Two electrons in a prolate quantum dot

Two electrons in a trap with frequencies 1.8, 1.8 and 1 have the relative Hamiltonian H = p² + ¼[3.24(x² + y²) + z²] + λ/r on ℝ³, in oscillator units, with λ = 4. E₁ ≤ E₂ ≤ … are its singlet levels that are even in z, with angular momentum 0 about that axis.

Bounds, including ρ, are rounded outwards (lower ones down, upper ones up). Gaps come from the printed numbers.

At λ = 0, the levels (i + ½) + 1.8(j + 1), with i even and j = 0, 2, …, begin with 2.3 at (0, 0), 4.3 at (2, 0), 5.9 at (0, 2), 6.3 at (4, 0), 7.9 at (2, 2) and 8.3 at (6, 0). The tangent 4/r ≥ 6/2.08 − 2r²/2.08³ takes 0.8890 off each squared trap frequency, leaving modes 0.3332 and 1.5333. So E₁ ≥ 4.584 from 2.8846 + 0.5 × 0.3332 + 1 × 1.5333 and E₂ ≥ 5.250 from 2.8846 + 2.5 × 0.3332 + 1 × 1.5333.

Trial functions are rᵏ Y(l, m = 0) exp(−0.325r²), with θ the angle from the z axis and |l| ≤ k ≤ D. H sends rᵏ to [l(l + 1) − k(k + 1)]rᵏ⁻² + λrᵏ⁻¹ + (1.3k + 1.95)rᵏ + (0.3875 − 0.56 cos²θ)rᵏ⁺², and between l = 0, 2 and 4, cos²θ has diagonal 1/3, 11/21, 39/77 and couplings √(4/45) and √(16/245).

Levels rise with λ, and if Eₙ₊₁ ≥ ρ, a state with mean η < ρ and variance σ² proves Eₙ ≥ η − σ²/(ρ − η). So start from E₆ ≥ 8.3, and raise λ while the Ritz value of E₅ (D = 28) stays under that.
λ | Ritz values just below η | η − σ²/(ρ − η) | from here on
0.8 | 3.02, 4.75, 6.44, 6.69 | 8.2621 − (2.8×10⁻¹⁵)/(8.3 − 8.2621) | E₅ ≥ 8.262
3.4 | 4.84, 6.14, 7.66 | 8.1914 − (6.5×10⁻¹⁵)/(8.262 − 8.1914) | E₄ ≥ 8.191

At λ = 4, take ρ = 8.191. On the lowest three Ritz vectors, each negative eigenvalue μ of H − ρ against (H − ρ)² gives one of Lehmann's lower bounds ρ + 1/μ, from E₃ down. E₁'s gap is relative to its Coulomb shift 2.89.
D | functions | E₃ | E₂ | E₁ | σ² for E₁ | gap | time
4 | 9 | [6.43, 8.25] | [5.18, 6.53] | ≤ 5.192 | 0.032 | – | 10 ms
6 | 16 | [6.72, 7.98] | [6.33, 6.46] | [5.1840, 5.1856] | 0.0027 | 0.055% | 10 ms
8 | 25 | [7.72, 7.92] | [6.4459, 6.4487] | [5.185119, 5.185176] | 0.00016 | 0.0020% | 20 ms
12 | 49 | [7.9093, 7.9108] | [6.4481409, 6.4481493] | [5.18516026, 5.18516038] | 3.3×10⁻⁷ | 4.2×10⁻⁶% | 30 ms
16 | 81 | [7.9107450, 7.9107498] | [6.448148233, 6.448148251] | [5.185160350, 5.185160352] | 4.8×10⁻¹⁰ | 6.9×10⁻⁸% | 50 ms
For E₁ alone, ρ = 5.250 would have served too. E₁'s trial state has weights 0.7670, 0.2165, 0.0157, 0.0008 in l = 0, 2, 4, 6, and under 0.0001 in each other l.